Proving the ground-state spin of the dication of calicene as the repulsion varies

The neutral parent is C₈H₆, with the SMILES C1=CC(=C2C=C2)C=C1. Its eight carbons, numbered in that order, have one π orbital each, and the nine bonds are 1–2–3–4–5–6, 7–8, 1–8, 3–7 and 4–6. The Hamiltonian is H = −t Σ hᵢⱼ + U Σ nᵢ↑nᵢ↓, where hᵢⱼ = Σσ (c†ᵢσ cⱼσ + h.c.) hops along a bond. Here t = 1, so energies are in units of t.

E(S) is the finite model's lowest energy with six electrons and total spin S. Which spin is lowest at each point of 0 ≤ U ≤ 1?

Lower bounds are rounded down, intervals where the spin is proved are rounded inwards, and those that contain a crossing outwards. Percentages come from the printed intervals.

The Hückel levels are −2.359, −1.816, −0.677, −0.618, 0.871, 1, 1.618 and 1.980, so six free electrons close a shell below a gap of 0.059. Values on a grid prove nothing in between, but each E is a minimum of functions linear in U, and so is concave. It therefore lies above the chord through any two lower bounds, between their points, and below the straight line ⟨H(U)⟩ of any one trial state, whose slope is that state's number of doubly occupied sites. The lower bounds below come from verified Cholesky factorizations (the numbers of multiplets are 1176 for S = 0 and 1512 for S = 1; 6.0 s in all), and the lines from the lowest state at each point, rounded upwards.

U | E(0) ≥ | line above E(0) | E(1) ≥ | line above E(1) | other spins ≥
0 | −9.7029 | −9.7028 + 1.2317U | −9.6444 | −9.6443 + 0.9589U | −6.9572
0.235 | −9.4238 | −9.6926 + 1.1444U | −9.4237 | −9.6396 + 0.9193U | −6.8121
0.25 | −9.4067 | −9.6913 + 1.139U | −9.4099 | −9.639 + 0.9168U | −6.8030
0.4 | −9.2398 | −9.6745 + 1.0872U | −9.2743 | −9.6309 + 0.8917U | −6.7138
1 | −8.6481 | −9.5257 + 0.8777U | −8.7691 | −9.5621 + 0.7932U | −6.3829

The lines above E(1) from U = 0.4 and 1 meet at U ≈ 0.698477, at a height of −9.0081. The nearest rival chord, under E(0), is at −8.9455 there and clears both ends too, so S = 1 on that whole interval. Between U = 0 and 0.235, the chord under E(1) minus the line −9.7028 + 1.2317U above E(0) goes from 0.0584 to −0.0103495, which gives S = 0 from 0 up to 0.199. The points were chosen one at a time, each near the middle of a long stretch that was still open. Using every interval's chords and the lines from its two ends, they decide this much:

point added | proved | share of the range left open
0 and 1 | S = 0 on (0, 0.16); S = 1 on (0.54, 1) | 38%
0.4 | S = 0 on (0, 0.19); S = 1 on (0.28, 1) | 9.0%
0.25 | S = 0 on (0, 0.233); S = 1 on (0.239, 1) | 0.60%
0.235 | S = 0 on (0, 0.2348); S = 1 on (0.2361, 1) | 0.13%

The singlet and the triplet cross somewhere in 0.2348 ≤ U ≤ 0.2361. At U = 0.235 their lines' slopes are 1.1444 and 0.9193, so raising U favours the triplet.